A Delsarte–Yudin test of orthogonal simplices with 5, 5 and 6 vertices as a ground state of 1/r³ on S¹²

N = 16 classical particles lie on the unit sphere in ℝ¹³, and r is the chord between two. The energy E sums 1/r³ over all 120 pairs, and E₀ is its minimum. The candidate is the vertices of regular simplices of 5, 5 and 6 points, centred at 0 in mutually orthogonal subspaces.

Bounds are rounded outwards (lower ones down, upper ones up). Unlike other decimals, differences from a bound (also as percentages) use its printed value, and shares of the slack are rounded so that they add up.

The simplices contain 20 pairs with inner product −1/4 and 15 pairs with inner product −1/5, and the other 85 pairs are orthogonal.

With t = x·y = 1 − r²/2, a pair has f(t) = 1/(2 − 2t)^(3/2). The zonal polynomials of S¹² are P₁ = t, P₂ = (13t² − 1)/12, P₃ = (5t³ − t)/4, P₄ = (85t⁴ − 30t² + 1)/56, P₅ = (323t⁵ − 170t³ + 15t)/168, … Decimals are calculated from unrounded values, and then rounded.
t | partners n (mean) | f | P₂ | P₃ | P₄ | P₅
−1/4 | 5/2 | 0.252982 | −1/64 | 11/256 | −139/14336 | −481/57344
−1/5 | 15/8 | 0.268957 | −1/25 | 1/25 | −1/875 | −227/21875
0 | 85/8 | 0.353553 | −1/12 | 0 | 1/56 | 0
So E/N = ½ Σ n f = 2.44663. The candidate's structure factors S_k = 1 + Σ n P_k are S₁ = 0, S₂ = 1/1920, S₃ = 3027/2560, S₄ = 119127/102400, S₅ = 0.95957, so it's a 1-design. Any configuration's S_k are sums of squares, and for h = Σ c_k P_k,
2E/N = 16c₀ − h(1) + Σ n (f − h) + Σ_(k≥1) c_k S_k.
A bound needs h ≤ f and c₁, c₂, … ≥ 0.

Interpolating f at its own −1/4, −1/4, −1/5, −1/5, 0, 0 gives Newton coefficients 0.252982, 0.303579, 0.318412, 0.310626, 0.357161, 0.398457, and h = 0.415475 + 0.70429 P₁ + 0.844106 P₂ + 0.769855 P₃ + 0.471568 P₄ + 0.207247 P₅. It proves E₀/N ≥ 1.6175, and misses the candidate by (c₂S₂ + c₃S₃ + c₄S₄ + c₅S₅)/2 ≈ 0.829.

In an ideal 2-design, the 15 partners would have Σt = −1, Σt² = 3/13. Radau quadrature puts them at −1 and the root of 91t + 5, with weights 0.19, 14.81. The divided differences of f at −1, −5/91, −5/91 are
order 0: 0.125, 0.326295, 0.326295
order 1: 0.212998, 0.463951
order 2: 0.265543
Newton's products expand as
t + 1 = 1 + P₁
(t + 1)(t + 5/91) = 12/91 + (96/91) P₁ + (12/13) P₂
So h = 0.373015 + 0.493131 P₁ + 0.245116 P₂. The slack f − h = (t + 1)(t + 5/91)² f⁽³⁾(ξ)/6 is nonnegative, like every derivative of f. Hence E₀/N ≥ (16c₀ − h(1))/2 ≈ (16 × 0.373015 − 1.11126)/2, and
2.4284 ≤ E₀/N ≤ 2.4467.

These bounds differ by 0.0183, which is 2.4% of the 0.754 saved over random positions. Of the slack, 48.8% comes from t = −1/4, 22.6% from t = −1/5, 28.3% from t = 0 and 0.3% from S₂. The candidate is not a ground state: numerical descent reaches a verified E/N ≤ 2.4447, which is below the candidate's E/N by 0.00193, or 11% of the gap. So 2.4284 ≤ E₀/N ≤ 2.4447.

Lower degrees give 2.406 (degree 1, contacts at −0.067).